Bounds from concavity in the ionic Hubbard model on a chain with triangles, hexagons and five sites per cell at n = 1

Spin-½ electrons move on an infinite one-dimensional lattice with sites A, B, C, D and E in each cell. Each cell's bonds, with the far end's cell offset in brackets, are of four types:
  α: A–D, D–E
  β: B–C
  γ: B–D, C–D
  δ: A–E(1), E–A(1)
Coordination numbers are 3 for A and E, 2 for B and C, and 4 for D.

  H = −Σ_bonds t T_ij + Σ_sites [U d_i + ε n_i],

with T_ij = Σ_σ (c†_iσ c_jσ + h.c.), n_i = n_i↑ + n_i↓ and d_i = n_i↑ n_i↓. Here t = 1 and U = 8; ε = −3 on A and E; ε = 3 on B, C and D. There is n = 1 electron per site, and e is the ground-state energy per site. Let x = 3 be the size of ε. What do energy bounds at other values of x prove about w = ⟨∂H/∂x⟩ per site, in any ground state at x = 3?

Bounds on e and w are rounded outwards (lower ones down, upper ones up). Gaps come from the printed numbers.

Here w = −0.4⟨n_i on A and E⟩ + 0.4⟨n_i on B and C⟩ + 0.2⟨n_i on D⟩, averaged over equivalent terms. The ground state at x = 3 is a trial state at any other x, so e(x) ≤ e(3) + (x − 3)w. A lower bound at a larger x therefore limits w from below, and one at a smaller x from above.

Lower bounds come from Anderson's argument. In a symmetry-averaged state equivalent terms have equal means, so one cell of H − μ Σ n_i has the same mean as any cluster operator h with the same total coefficient for each type of term. That mean is at least the lowest level of h over all particle numbers, or the sum of these if several clusters share h. The equivalent sites are A ~ E and B ~ C. The coefficients are optimized on the sites A0 B0 C0 D0 (I) and A0 D1 E1 A2 (II), and then on A0 E0 A1 B1 C1 D1 E1 A2, there with T_ij and S_i·S_j allowed on further pairs (S_i the spin at i), in 11 s a point. Sites are named by position, so B1 is site B of cell 1. Upper bounds are from matrix-product states of bond dimension up to 56. The gap between the two is given relative to the energy that the upper bound gains over uncorrelated sites, filled at random so as to minimize just the on-site terms.

At x = 3, with sites numbered from 1 as listed, the coefficients on four sites, at μ = 4.18, round to
  h on I = −0.84 T_14 − T_23 − 2(T_24 + T_34)/2 + 1.86 d_1 + 16(d_2 + d_3)/2 + 6.73 d_4 − 1.32 n_1 − 2.36(n_2 + n_3)/2 − 0.94 n_4.
  h on II = −1.16 T_23 − 2(T_13 + T_34)/2 + 3.8(d_1 + d_4)/2 + 10.34 d_3 + 1.27 d_2 − 3.36(n_1 + n_4)/2 − 9.68 n_3 − 0.24 n_2.
With 0, 1, 2, … electrons the lowest levels are about 0.00, −3.22, −5.46, −6.564, −6.563, −4.98, 0.26, 7.53, 15.35 on I; 0.00, −10.06, −13.19, −14.71, −15.422, −15.424, −15.14, −13.63, −11.15 on II. The proved minima give e ≥ [−6.5639 − 15.4236 + 4.18 × 5]/5 ≥ −0.218.

At x = 6, the coefficients on four sites, at μ = 5.52, round to
  h on I = −1.64 T_14 − T_23 − 2(T_24 + T_34)/2 + 10.02 d_1 + 16(d_2 + d_3)/2 + 7.49 d_4 − 13.29 n_1 + 0.96(n_2 + n_3)/2 + 0.24 n_4.
  h on II = −0.36 T_23 − 2(T_13 + T_34)/2 + 1.08(d_1 + d_4)/2 + 4.9 d_3 + 0.51 d_2 − 2.24(n_1 + n_4)/2 − 7.51 n_3 + 0.24 n_2.
The levels are about 0.00, −13.49, −17.87, −19.027, −19.022, −16.34, −9.30, −0.15, 9.33 on I; 0.00, −7.82, −11.70, −12.78, −13.61, −13.770, −13.764, −13.35, −12.53 on II. The proved minima give e ≥ [−19.0266 − 13.7696 + 5.52 × 5]/5 ≥ −1.040. A separate certificate, not shown, has less rounded coefficients, and its own minima over all particle numbers give −1.039.

The table's other lower bounds, including all those on 8 sites, come from separate certificates that are not shown. Unless stated otherwise, what follows uses the better lower bound in each row.
x | lower bound, 4 sites | lower bound, 8 sites | upper bound | uncorrelated sites | gap
0 | −0.512 | −0.428 | – | – | –
0.75 | −0.380 | −0.288 | – | – | –
1.5 | −0.272 | −0.170 | −0.111 | 0.300 | 14%
2.25 | −0.209 | −0.101 | – | – | –
3 | −0.218 | −0.115 | −0.003 | 0.600 | 19%
4.5 | −0.453 | −0.328 | – | – | –
6 | −1.039 | −0.950 | −0.934 | −0.400 | 3.0%
9 | −2.679 | −2.662 | – | – | –
12 | −4.447 | −4.439 | – | – | –

The chords from x = 3 are:
  to 0: w ≤ (−0.003 + 0.428)/3 ≤ 0.142
  to 0.75: w ≤ (−0.003 + 0.288)/2.25 ≤ 0.127
  to 1.5: w ≤ (−0.003 + 0.170)/1.5 ≤ 0.112
  to 2.25: w ≤ (−0.003 + 0.101)/0.75 ≤ 0.131
  to 4.5: w ≥ (−0.328 + 0.003)/1.5 ≥ −0.217
  to 6: w ≥ (−0.950 + 0.003)/3 ≥ −0.316
  to 9: w ≥ (−2.662 + 0.003)/6 ≥ −0.444
  to 12: w ≥ (−4.439 + 0.003)/9 ≥ −0.493
So −0.217 ≤ w ≤ 0.112, from x = 4.5 and 1.5. The trial state has −0.064 (uncertified). With four sites the range is −0.300 to 0.168. The short chord to 2.25 is not the best, and over so small a step the gap 0.112 amounts to 0.15 in w.

At x = 1.5 the best chords go to 2.25 and 0: w ≥ (−0.101 + 0.111)/0.75 ≥ 0.013 and w ≤ (−0.111 + 0.428)/1.5 ≤ 0.212, against 0.153 in the trial state.
At x = 6 the best chords go to 9 and 4.5: w ≥ (−2.662 + 0.934)/3 ≥ −0.576 and w ≤ (−0.934 + 0.328)/1.5 ≤ −0.404, against −0.542 in the trial state.
Thus w falls by at least 0.417 from x = 1.5 to 6. Concavity also fills in the table: e(3.75) is at least the average of −0.115 and −0.328, so at least −0.222, and at most −0.003 + 0.75 × (0.112) ≤ 0.081.